A donor in a parabolic wire

The confinement has ω_x = 0.25 and ω_y = 2. In effective atomic units and without spin, H = ½p² + 0.03125x² + 2y² − 1/r. Enclose E, the lowest level with even parity under x → −x, even parity under y → −y and even parity under z → −z, in the 3D continuum.

Bounds, including intermediate ones, are rounded outwards (lower ones down, upper ones up). Gaps and percentages come from the printed numbers.

Expanded, H = H₀ − 1/r with H₀ = ½p² + 0.03125x² + 2y². Its normal modes have Ω = 0.25 along x; Ω = 2 along y, and motion along z is free. So its spectrum in the sector starts at E₀ = 1.125.

Dropping the harmonic terms leaves the Coulomb level n = 1, so E ≥ −1/2. Giving 0.345p² to the attraction puts its level n = 1 at −0.5/0.69. Then H₀ − 0.345p² starts at 1.125·√0.31 ≥ 0.6263. Together, E ≥ −0.0984. From above, the trial function e^(−λr) with nℓ, abs(m) = 1s, 0 has ⟨H⟩ = 0.5λ² − λ + (65/32)/λ², and λ = 1.8 gives E ≤ 0.4470.

To prove E ≥ ε, show that H − ε has no negative eigenvalue. For a share t of the kinetic energy, write H − ε = [t(p² + λ²)/2 − 1/r] + W. The bracket is diagonal in the Sturmians, which are Coulomb functions with the common exponent λ and ⟨1/r⟩ = 1. Its entries are tλn − 1, with n = radial nodes + ℓ + 1, so only the first few are negative. If W ≥ 0, then W ≥ WP(PWP)⁻¹PW for any projector P (Aronszajn), and with P on a few Sturmians that leaves a finite matrix. For one function φ, with w = ⟨s, Wφ⟩ on each Sturmian s, the determinant changes sign, so that one negative eigenvalue is lifted, if ⟨φ, Wφ⟩ + Σw²/(tλn − 1) < 0. Sturmians left out of a table have w = 0.

Take t = 0.35, λ = 2.2 and ε = 0.05. Then H₀ − 0.175p² starts at 1.125·√0.65 ≥ 0.90700. That is at least ε + tλ²/2 = 0.897, so W ≥ 0. For the single Sturmian φ with nℓ, abs(m) = 1s, 0,
  Wφ = [1.43/r − 2.47 + 0.03125x² + 2y²]φ.
The table has each operator's element between s and φ at λ = 1. By scaling, w is their sum with the weights −2.47/2.2 ≈ −1.1227, 0.03125/2.2³ ≈ 0.0029348 and 2/2.2³ ≈ 0.18783, plus 1.43 for s = φ.
s (nℓ, abs(m)) | overlap | x² | y² | w | tλn − 1 | w²/(tλn − 1)
1s, 0 | 1 | 1 | 1 | 0.4981 | −0.23 | −1.079
2s, 0 | −√2/2 | −3√2/2 | −3√2/2 | 0.3892 | 0.54 | 0.2805
3s, 0 | 0 | √3 | √3 | 0.3304 | 1.31 | 0.08333
3d, 2 | 0 | 3√2/2 | −3√2/2 | −0.3922 | 1.31 | 0.1174
3d, 0 | 0 | −√6/2 | −√6/2 | −0.2336 | 1.31 | 0.04166
4s, 0 | 0 | −1/2 | −1/2 | −0.09538 | 2.08 | 0.0044
4d, 2 | 0 | −√3/2 | √3/2 | 0.1601 | 2.08 | 0.01232
4d, 0 | 0 | 1/2 | 1/2 | 0.09538 | 2.08 | 0.0044
The last column and ⟨φ, Wφ⟩ = 0.4981 add up to −0.037 < 0. That lifts the bracket's only negative entry, so E ≥ 0.05.

A mixture φ = Σ c·s does better, at t = 0.45, λ = 1.8 and ε = 0.097. Then H₀ − 0.225p² starts at 1.125·√0.55 ≥ 0.83432. That covers ε + tλ²/2 = 0.826. With ⟨X⟩ for ⟨s, Xφ⟩ at λ = 1.8,
  w = ⟨s, Wφ⟩ = 0.99·n·c − 1.717⟨1⟩ + 0.03125⟨x²⟩ + 2⟨y²⟩.
s (nℓ, abs(m)) | c | ⟨1⟩ | ⟨x²⟩ | ⟨y²⟩ | w | tλn − 1 | w²/(tλn − 1)
1s, 0 | 8 | 4.0516 | 1.0080 | 1.0080 | 3.0109 | −0.19 | −47.713
2s, 0 | 1 | −2.0316 | −1.7096 | −1.7096 | 1.9956 | 0.62 | 6.4233
3s, 0 | 0 | −0.68041 | 0.69589 | 0.69589 | 2.5818 | 1.43 | 4.6613
3d, 2 | 0 | 0 | 1.6239 | −1.6239 | −3.1971 | 1.43 | 7.1479
3d, 0 | 0 | 0 | −0.93756 | −0.93756 | −1.9044 | 1.43 | 2.5362
4s, 0 | 0 | 0 | 0.40534 | 0.40534 | 0.82335 | 2.24 | 0.30264
4d, 2 | 0 | 0 | 0.072062 | −0.072062 | −0.14187 | 2.24 | 0.00899
4d, 0 | 0 | 0 | −0.041605 | −0.041605 | −0.084510 | 2.24 | 0.00319
5s, 0 | 0 | 0 | −0.271114 | −0.271114 | −0.55070 | 3.05 | 0.0994
5d, 2 | 0 | 0 | −0.39288 | 0.39288 | 0.77348 | 3.05 | 0.196
5d, 0 | 0 | 0 | 0.22683 | 0.22683 | 0.46075 | 3.05 | 0.0696
Here Σ cw = 26.08 and the last column sums to −26.26. Their total is negative, so E ≥ 0.097.

Now P takes all Sturmians with n ≤ N. The upper bound is Rayleigh–Ritz's in the same shells, with its own λ, and both are checked in interval arithmetic.
N | functions | λ | t | lower | upper | gap/binding | seconds, given λ
1 | 1 | 2.1 | 0.37 | 0.05 | 0.45 | 0.42 | 0.01
2 | 2 | 3 | 0.205 | 0.076 | 0.36 | 0.30 | 0.01
3 | 5 | 2.4 | 0.28 | 0.138 | 0.207 | 0.072 | 0.009
5 | 14 | 3 | 0.189 | 0.159 | 0.1765 | 0.018 | 0.02
7 | 30 | 3 | 0.187 | 0.1685 | 0.1717 | 0.0034 | 0.02
10 | 70 | 3 | 0.187 | 0.17010 | 0.17065 | 5.8e-4 | 0.04
14 | 168 | 3 | 0.187 | 0.170413 | 0.170455 | 4.4e-5 | 0.1
20 | 440 | 4 | 0.11 | 0.17044370 | 0.17044469 | 1.0e-6 | 0.4
λ and t are only roughly tuned in each row, so a row can do worse than an earlier bound. The binding energy obeys 0.95455531 ≤ E₀ − E ≤ 0.95455630, and relative gaps use its lower end. The earlier lower bounds fall short of the best upper one by 70% (free atom), 28% (shared kinetic energy), 13% (one-function projection) and 7.7% (mixture).

Perturbation theory from −1/2 adds 65/32 at first order, and −14.78 (ℓ = 0) and −20165/1536 (ℓ = 2) at second order. Its total, −26.4, is below the best lower bound by 2780% of the binding energy.

Keeping only the lowest angular momenta, at N = 14 and the same λ, with t searched afresh:
max ℓ | its weight in ψ at N = 20 (uncertified) | lower | upper
0 | 0.9335 | 0.097 | 0.34
2 | 0.0598 | 0.156 | 0.196
4 | 0.0058 | 0.1670 | 0.1751
6 | 7.2e-4 | 0.16947 | 0.17135
8 | 1.1e-4 | 0.17016 | 0.17064

The best Ritz function's moments (uncertified), with the first trial's in brackets, are ⟨1/r⟩ ≈ 1.41 (1.80), ⟨x²⟩ ≈ 0.554 (0.309), ⟨y²⟩ ≈ 0.210 (0.309) and ⟨z²⟩ ≈ 0.605 (0.309).

Varying a factor on the confining frequencies:
factor | E₀ | binding at least | at most
0.3 | 0.3375 | 0.71704 | 0.71706
0.7 | 0.7875 | 0.87094 | 0.87095
1 | 1.125 | 0.95455 | 0.95456
1.4 | 1.575 | 1.04543 | 1.04545

The sector's lowest level of H + gy² is concave in g, and its slope is the mean ⟨y²⟩. So the chords between lower bounds at ±g and E ≤ 0.17044469 enclose that mean.
g | lower at g | lower at −g | mean ≥ | ≤
0.009 | 0.17232802 | 0.16855582 | 0.20925 | 0.20988
0.0009 | 0.17063229 | 0.17025507 | 0.2084 | 0.2107
0.00009 | 0.17046256 | 0.17042484 | 0.198 | 0.221